Glauber dynamics of the Ising model with mixed couplings in a field on the sawtooth chain

Every site of the sawtooth chain (each base site has 2 base bonds and 2 slanted bonds; each tip site has 2 slanted bonds) has a spin + or −. A configuration's weight has a factor 4/5 per base bond with equal spins, 3 per slanted bond with equal spins and 5 per +. At rate 1 each site is redrawn given the rest. Bound the generator's least nonzero decay rate Δ, for all large periodic systems whose length is a multiple of 6 cells.

All bounds and ranges are rounded outwards (lower limits down, upper ones up). The percentage width comes from the printed bounds.

Dobrushin's bound. A one-site difference between two coupled copies heals at rate 1. It spreads to a neighbour no faster than its influence, the total variation by which it changes that neighbour's law. So Δ ≥ 1 − Σ influence. Throughout, outside neighbours are treated as independent, even if shared or adjacent, which only adds cases. A site's law, as one neighbour (the partner) changes, with one row for each value of its odds:
other neighbours | odds +:− without the partner | P(+) if the partner is +, − | influence (decimals rounded up)
base site, base bond (largest only):
base +, slanted ++ | 36:1 | 144/149, 45/46 | 81/6854
base +, slanted +− | 4:1 | 16/21, 5/6 | 1/14
base +, slanted −− | 4:9 | 16/61, 5/14 | 81/854
base −, slanted +− | 25:4 | 5/6, 125/141 | 5/94
base −, slanted −− | 25:36 | 5/14, 125/269 | 405/3766
base site, slanted bond (largest only):
base ++, slanted + | 48:5 | 144/149, 16/21 | 640/3129
base ++, slanted − | 16:15 | 16/21, 16/61 | 640/1281
base +−, slanted + | 15:1 | 45/46, 5/6 | 10/69
base +−, slanted − | 5:3 | 5/6, 5/14 | 10/21
base −−, slanted − | 125:48 | 125/141, 125/269 | 0.4219
tip site, slanted bond:
slanted + | 15:1 | 45/46, 5/6 | 10/69
slanted − | 5:3 | 5/6, 5/14 | 10/21
With the largest influences rounded up, 1 − max(2·0.1076 + 2·10/21, 2·0.4997) is about −0.17, so it fails.

Pairs. Minus the generator is a sum H of projectors hₓ = 1 − (conditional average over site x), which commute unless adjacent, so H² ≥ H + Σ{h,h′} over bonds. Also {h,h′} ≥ −c(th + h′/t) for any t > 0, with c the two sites' maximal correlation given the rest. The largest distinct values:
bond | their odds without each other | joint weights | c²
base | 4:1, 25:36 | [[400,720], [125,144]] | 32400²/(1120·269·525·864) = 0.007682
base | 4:9, 4:9 | [[16,45], [45,81]] | 729²/(61·126·61·126) = 0.008996
base | 4:9, 25:36 | [[400,720], [1125,1296]] | 291600²/(1120·2421·1525·2016) = 0.01020
base | 25:36, 25:36 | [[625,1125], [1125,1296]] | 455625²/(1750·2421·1750·2421) = 0.01157
slanted | 48:5, 5:3 | [[720,144], [25,45]] | 28800²/(864·70·745·189) = 0.09740
slanted | 16:15, 5:3 | [[80,16], [25,45]] | 3200²/(96·70·105·61) = 0.2379
slanted | 5:3, 5:3 | [[25,5], [5,9]] | 200²/(30·14·30·14) = 100/441
slanted | 125:48, 5:3 | [[625,125], [80,144]] | 80000²/(750·224·705·269) = 0.2009
So c ≤ 0.1076 on base bonds and 0.4878 on slanted bonds. Then weighting base and tip sites 7:6 multiplies each term by the neighbour's weight over the site's, and 1 − max(2·0.1076 + (12/7)·0.4878, (7/3)·0.4878) is about −0.14, so it fails.

The coefficient of h may depend on the other sites, which h leaves alone. An exact check shows {h,h′} + ah + a′h′ ≥ 0 with these a, listed by the site's odds without its partner, for partner +, −:
base site, base bond: 36:1 → 0.02, 0.04; 225:4 → 0.01, 0.03; 4:1 → 0.06, 0.16; 4:9 → 0.04, 0.12; 25:4 → 0.05, 0.14; 25:36 → 0.05, 0.16
base site, slanted bond: 48:5 → 0.36, 0.04; 16:15 → 0.6, 0.33; 15:1 → 0.35, −0.02; 5:3 → 0.56, 0.29; 375:16 → 0.35, −0.06; 125:48 → 0.53, 0.21
tip site, slanted bond: 15:1 → 0.37, 0.05; 5:3 → 0.69, 0.37
Over its bonds, a site's a add up, for example, to 2·0.02 + 2·0.36 = 0.76 amid base ++, slanted ++ (base); 2·0.06 + 0.04 + 0.6 = 0.76 amid base ++, slanted +− (base); 2·0.04 + 2·0.33 = 0.74 amid base ++, slanted −− (base); 0.16 + 0.05 − 0.02 + 0.56 = 0.75 amid base +−, slanted +− (base); 0.12 + 0.05 + 2·0.29 = 0.75 amid base +−, slanted −− (base); 0.05 + 0.69 = 0.74 amid slanted +− (tip); 2·0.37 = 0.74 amid slanted −− (tip). The largest possible sum is 0.76, so Δ ≥ 0.24.

Clusters. A semidefinite program shares the products in H² among the bonds and the connected sets of k sites, so that each set's Σb{h,h′} + Σah is ≥ 0 for every boundary. Then Δ ≥ 1 − Σa, summed over the sets that contain a site.
k | shapes | boundary cases | Δ ≥ (each a constant) | Δ ≥ (each a depends on the neighbours) | unknowns in the latter | seconds
2 | 2 | 33 | fails (≈ −0.089) | 0.267 | 28 | 0.1
3 | 4 | 163 | 0.350 | 0.618 | 122 | 0.7
4 | 5 | 448 | 0.493 | 0.641 | 230 | 7
Without the positive products of non-neighbours, k = 4 gives 0.565.

Upper bound. Δ ≤ ⟨H²⟩/⟨H⟩ for any test function. Take Σεₓuₓ, with u = 1, −1 on +, − and ε of one sign, of size 3:4 on base and tip sites. With dₓ = hₓuₓ, the ratio is 1 + 2Σ_bonds Re(ε*ε′)⟨dd′⟩/Σ_sites |ε|²⟨d²⟩. Each average lies between its extremes over all boundary conditions of a surrounding patch:
patch | ⟨d²⟩ base | ⟨d²⟩ tip | ⟨dd′⟩ base | ⟨dd′⟩ slanted | Δ ≤
7 sites (0.02 s) | 0.164 to 0.172 | 0.128 to 0.132 | 0.00367 to 0.00385 | −0.028 to −0.0267 | 0.669
10 sites (0.02 s) | 0.165 to 0.1653 | 0.128 to 0.131 | 0.00368 to 0.00377 | −0.0271 to −0.0268 | 0.660
14 sites (0.04 s) | 0.165074 to 0.165076 | 0.12877 to 0.1288 | 0.003689 to 0.003691 | −0.026875 to −0.026872 | 0.656
20 sites (2 s) | 0.165074 to 0.165075 | 0.128779 to 0.12878 | 0.003689 to 0.00369 | −0.026873 to −0.026872 | 0.655
Per cell, the last is 1 + (18·0.00369 − 48·0.026872)/(9·0.165075 + 16·0.12878). So 0.641 ≤ Δ ≤ 0.655, a width of 2.1% of the upper bound.